Consistent marginals for the spin-½ XXZ two-leg ladder with a field along x

Each cell n ∈ ℤ has spins aₙ and bₙ of length ½ (ħ = 1), and

H = Σₙ [−(aˣₙaˣₙ₊₁ + aʸₙaʸₙ₊₁) − (bˣₙbˣₙ₊₁ + bʸₙbʸₙ₊₁) − 0.25 (aᶻₙaᶻₙ₊₁ + bᶻₙbᶻₙ₊₁) + aˣₙbˣₙ + aʸₙbʸₙ + 0.25 aᶻₙbᶻₙ − 0.75 (aˣₙ + bˣₙ)].

Bound the ground-state energy per cell, e, by requiring a cluster's density matrix to look translation invariant.

Gaps and percentages come from the printed, rounded numbers, unless stated otherwise.

On the consecutive sites a₁, b₁, a₂, b₂, a₃ (written a₁…a₃), sharing each term equally among its copies gives

K = −(1/2) (aˣ₁aˣ₂ + aʸ₁aʸ₂ + aˣ₂aˣ₃ + aʸ₂aʸ₃) − (bˣ₁bˣ₂ + bʸ₁bʸ₂) − (1/8) (aᶻ₁aᶻ₂ + aᶻ₂aᶻ₃) − (1/4) (bᶻ₁bᶻ₂ + aˣ₁ + aˣ₂ + aˣ₃) + (1/2) (aˣ₁bˣ₁ + aʸ₁bʸ₁ + aˣ₂bˣ₂ + aʸ₂bʸ₂) + (1/8) (aᶻ₁bᶻ₁ + aᶻ₂bᶻ₂) − (3/8) (bˣ₁ + bˣ₂),

whose translates add up to H. The lowest of the 32 levels of K is −1.19214. So e ≥ −1.1922 (bounds are verified and rounded outwards). Averaged over translations, the true state has the same reduced density matrix (marginal) on a₁b₁a₂ and a₂b₂a₃, and minimizing ⟨K⟩ under that condition raises the bound to −1.1659. To see what matters, each row below requires one more operator to have the same mean on all its copies in the cluster. Each was picked for its gain and simplicity, from up to 13 tried at that step.

operator | copies' means in the previous optimal density matrix | e ≥ | part of the full gain so far | lost if only this row is dropped (from unrounded values)
aˣₙ | 0.34, 0.34, 0.46 | −1.1704 | 83% | 58%
aʸₙbʸₙ | −0.088, −0.074 | −1.1691 | 88% | 9%
bˣₙ | 0.259, 0.248 | −1.1683 | 91% | 11%
aˣₙbᶻₙaᶻₙ₊₁ | 0.010, 0.001 | −1.1667 | 97% | 0.2%
bᶻₙaᶻₙ₊₁ | 0.010, 0.006 | −1.1665 | 98% | 2%
aᶻₙbˣₙaᶻₙ₊₁ | −0.025, −0.020 | −1.1661 | 99% | 1%

The multipliers of these conditions add terms that cancel between translates. Rounded, they give the certificate

K′ = −0.5 (aˣ₁aˣ₂ + aʸ₁aʸ₂) − 0.5 (aˣ₂aˣ₃ + aʸ₂aʸ₃) − (bˣ₁bˣ₂ + bʸ₁bʸ₂) − 0.125 aᶻ₁aᶻ₂ − 0.125 aᶻ₂aᶻ₃ − 0.25 bᶻ₁bᶻ₂ + 0.5 (aˣ₁bˣ₁ + aʸ₁bʸ₁) + 0.5 (aˣ₂bˣ₂ + aʸ₂bʸ₂) + 0.125 aᶻ₁bᶻ₁ + 0.125 aᶻ₂bᶻ₂ − 0.1 aˣ₁ − 0.65 aˣ₂ − 0.75 bˣ₂ − 0.3 aʸ₁bʸ₁ + 0.3 aʸ₂bʸ₂ + 0.1 aˣ₁bᶻ₁aᶻ₂ − 0.1 aˣ₂bᶻ₂aᶻ₃ + 0.2 bᶻ₁aᶻ₂ − 0.2 bᶻ₂aᶻ₃ − 0.1 aᶻ₁bˣ₁aᶻ₂ + 0.1 aᶻ₂bˣ₂aᶻ₃.

The lowest of the 32 levels of K′ is −1.1673. So e ≥ −1.1673. The last row's −1.1661 uses the multipliers before rounding, and the full −1.1659 uses all the conditions, in separate certificates.

Matrix-product states of bond dimension χ give e ≤ −1.047 (χ = 2), −1.076 (χ = 4) and −1.079 (χ = 8 to 32). The best product state found has −1.0313, so the correlation energy is about 0.0477. The table's three lower bounds impose no condition, equal means for the terms of H, and equal marginals. The gap from the third to −1.079 is given relative to the correlation energy.

best cluster tried of each length | states | no condition | terms of H | marginals | gap | time
a₁…b₂ | 16 | −1.227 | −1.227 | −1.227 | 310% | 0.02 s
a₁…a₃ | 32 | −1.1922 | −1.168 | −1.1659 | 182% | 0.03 s
a₁…b₃ | 64 | −1.123 | −1.110 | −1.107 | 59% | 0.07 s
a₁…a₄ | 128 | −1.128 | −1.104 | −1.100 | 44% | 0.4 s
a₁…b₄ | 256 | −1.112 | −1.096 | −1.095 | 34% | 4 s

Hence −1.095 ≤ e ≤ −1.079. The lower bound comes from the marginals on a₁…b₄, by a separate certificate that is not printed. On a₁…b₄, operators outside H close 6% of the gap left at −1.096.

uncertified mean (a selection) | optimum on 5 spins | on 8 | trial state
aˣₙaˣₙ₊₁ + aʸₙaʸₙ₊₁ | 0.312 | 0.308 | 0.297
bˣₙbˣₙ₊₁ + bʸₙbʸₙ₊₁ | 0.435 | 0.308 | 0.297
aᶻₙaᶻₙ₊₁ | −0.062 | −0.064 | −0.058
bᶻₙbᶻₙ₊₁ | −0.185 | −0.064 | −0.058
aˣₙbˣₙ + aʸₙbʸₙ | 0.027 | 0.057 | 0.097
aᶻₙbᶻₙ | 0.007 | 0.003 | 0.009
aˣₙ | 0.416 | 0.379 | 0.409
bˣₙ | 0.264 | 0.379 | 0.409

The optimum has entropy under 0.01 bits on a₁…a₃ but 1.08 on a₁b₁a₂, a drop that no translation-invariant state can have. On a₁…b₄ the drop is 0.89 bits.

With coefficient g on O = aˣₙ + bˣₙ, equal marginals within a₁…a₄ and freshly optimized trial states with χ ≤ 16 give:

g | e ≥ | e ≤ | product state | gap | ⟨O⟩ at the optimum | in the trial state
−0.375 | −0.925 | −0.900 | −0.820 | 31% | 0.178 | 0.229
−0.75 | −1.100 | −1.079 | −1.0313 | 44% | 0.777 | 0.819
−1.125 | −1.4275 | −1.4206 | −1.3750 | 15% | 0.934 | 0.953
−1.5 | −1.7860 | −1.7832 | −1.7500 | 8.4% | 0.971 | 0.977
−2.25 | −2.52274 | −2.52193 | −2.50000 | 3.7% | 0.989 | 0.990